Quantum energy of scalar vibrations on a three-dimensional net with coordination 3, 4, 5 and 6 at T = 1/8

The infinite net has sites A, B, C and D in each cell (r₁,r₂,r₃). The bonds are A–B, A–C, A–D(0,−1,0), B–B(0,0,1), B–D, C–C(0,0,1), C–D, C–D(1,0,0), D–D(0,0,1) and their translates, where a bare letter means cell 0. Each site has one displacement u, with mass 1. Bonds have energy ½κ(u − u′)², with κ = 1 on every bond. With ħ and Boltzmann's constant 1, bound W, the excess of the quantum over the classical mean energy per mode.

Bounds are rounded outwards (lower ones down, upper ones up), and the gaps between them come from the printed numbers.

W is the mean of g = T(y coth y − 1), y = 4√x, over the eigenvalues x = ω² of D, the matrix of force constants. As a sum of 2Tx/(x + ν²) over Matsubara frequencies ν, g(x) has derivatives of alternating sign. The absolute entries of D map the site weights (1, 1, 2, 3) to (9, 10, 21, 30), at most 21/2 times as much, so x ≤ 21/2.

Summing the squares in a row of Dᵏ gives the diagonal of D²ᵏ.
At A, D²: 3² + 3×1² = 12; D⁴: 12² + 9² + 8² + 7² + 2² + 10×1² = 352; D⁶: 71² + 60² + 57² + 44² + 27² + 2×15² + 3×14² + 3×13² + 2×11² + 2×4² + 2×3² + 11×2² + 12×1² = 16448.
At B, D²: 4² + 4×1² = 20; D⁴: 20² + 10² + 2×8² + 7² + 3×2² + 7×1² = 696; D⁶: 113² + 88² + 2×56² + 44² + 2×30² + 27² + 15² + 2×13² + 2×12² + 2×11² + 2×5² + 4×3² + 5×2² + 11×1² = 32460.
At C, D²: 5² + 5×1² = 30; D⁴: 30² + 2×11² + 2×10² + 8² + 5×2² + 10×1² = 1436; D⁶: 200² + 104² + 103² + 2×86² + 57² + 4×33² + 27² + 2×16² + 3×15² + 3×14² + 2×13² + 2×5² + 10×3² + 7×2² + 14×1² = 86846.
At D, D²: 6² + 6×1² = 42; D⁴: 42² + 2×12² + 2×11² + 10² + 9² + 7×2² + 9×1² = 2512; D⁶: 317² + 2×122² + 104² + 103² + 88² + 71² + 4×33² + 2×30² + 27² + 2×18² + 2×17² + 2×15² + 2×14² + 13² + 2×4² + 10×3² + 9×2² + 11×1² = 173758.

For k = 0, 1, …, the moments mₖ = ⟨xᵏ⟩ begin 1, 9/2, 26, 345/2, 1249, 9612, 77378, 1289059/2. The means of (21/2 − x)xᵏ begin 6, 85/4, 201/2, 2249/4, 7005/2, 23548.

A Gauss, Radau or Lobatto rule replaces the spectrum by a few weighted nodes with the same moments up to order K, fixing none, one or both ends of x's range as nodes. The others are the roots of a polynomial that is orthogonal under the weight which vanishes at those ends. The rule integrates a Hermite interpolant of g, whose remainder has one sign, so rules with a node at 0 give lower bounds and the others upper bounds.
K = 1: Lobatto gives (4/7) g(0) + (3/7) g(21/2), so W ≥ 0.640.
   Gauss gives g(9/2), so W ≤ 0.936.
K = 2: Radau gives (23/104) g(0) + (81/104) g(52/9), so W ≥ 0.838.
   Radau gives (144/167) g(85/24) + (23/167) g(21/2) ≈ 0.704 + 0.206, so W ≤ 0.910.
K = 3: Lobatto gives 0.1435 g(0) + 0.7786 g(402/85) + 0.07786 g(21/2) ≈ 0 + 0.749 + 0.116, so W ≥ 0.865.
   Gauss, from the roots of 23x² − 222x + 401, gives 0.5674 g(2.406) + 0.4326 g(7.246) ≈ 0.3691 + 0.5282, so W ≤ 0.898.
K = 4: Radau, from the roots of 401x² − 4542x + 10871, gives 0.07893 g(0) + 0.6213 g(3.435) + 0.2998 g(7.891) ≈ 0 + 0.4981 + 0.3836, so W ≥ 0.881.
   Radau, from the roots of 2423x² − 19806x + 29561, gives 0.4418 g(1.965) + 0.5195 g(6.209) + 0.03868 g(21/2) ≈ 0.2544 + 0.5823 + 0.0578, so W ≤ 0.895.
K = 5: Lobatto, from the roots of 287x² − 2784x + 5573, gives 0.0533439 g(0) + 0.519381 g(2.82383) + 0.401004 g(6.87652) + 0.0262709 g(21/2) ≈ 0 + 0.37147 + 0.47565 + 0.03928, so W ≥ 0.8864.
   Gauss, from the roots of 572x³ − 8647x² + 36434x − 37801, gives 0.3168 g(1.548) + 0.5127 g(4.957) + 0.17045 g(8.6120) ≈ 0.1575 + 0.5067 + 0.2288, so W ≤ 0.8930.
K = 6: Radau, from the roots of 37801x³ − 632502x² + 3099364x − 4153404, gives 0.031455 g(0) + 0.39525 g(2.1926) + 0.448075 g(5.61455) + 0.12522 g(8.925) ≈ 0 + 0.2432 + 0.4748 + 0.1714, so W ≥ 0.8894.
   Radau, from the roots of 428686x³ − 5742615x² + 21273880x − 19327641, gives 0.25828 g(1.352) + 0.47580 g(4.312) + 0.25036 g(7.731) + 0.015557 g(21/2) ≈ 0.1179 + 0.4345 + 0.3168 + 0.0233, so W ≤ 0.8925.

Gaps are relative to the last row's midpoint, W ≈ 0.892, and some odd K are skipped.
K | W ≥ | W ≤ | gap/W
6 | 0.8894 | 0.8925 | 0.35%
7 | 0.8902 | 0.8921 | 0.21%
8 | 0.89091 | 0.89186 | 0.11%
10 | 0.89135 | 0.89167 | 0.036%
12 | 0.89150 | 0.89161 | 0.012%
14 | 0.891544 | 0.891582 | 0.0043%
16 | 0.891558 | 0.891572 | 0.0016%
These rules and 16 exact moments took 0.2 s. The Wigner–Kirkwood series begins 3 − 832/45 + 11776/63 − 10231808/4725 ≈ −1994, with growing terms. At K = 8, knowing only x ≤ 21 gives W ≤ 0.89196, and having no ceiling W ≤ 0.89203, which multiply the gap by 1.1 and 1.2.

Taking diagonal elements on A alone, with moments 1, 3, 12, 60, 352, 2310, …, bounds its kinetic energy per coordinate: 0.4160740 ≤ ⟨p²/2m⟩ ≤ 0.4160800, where classically it is 1/16.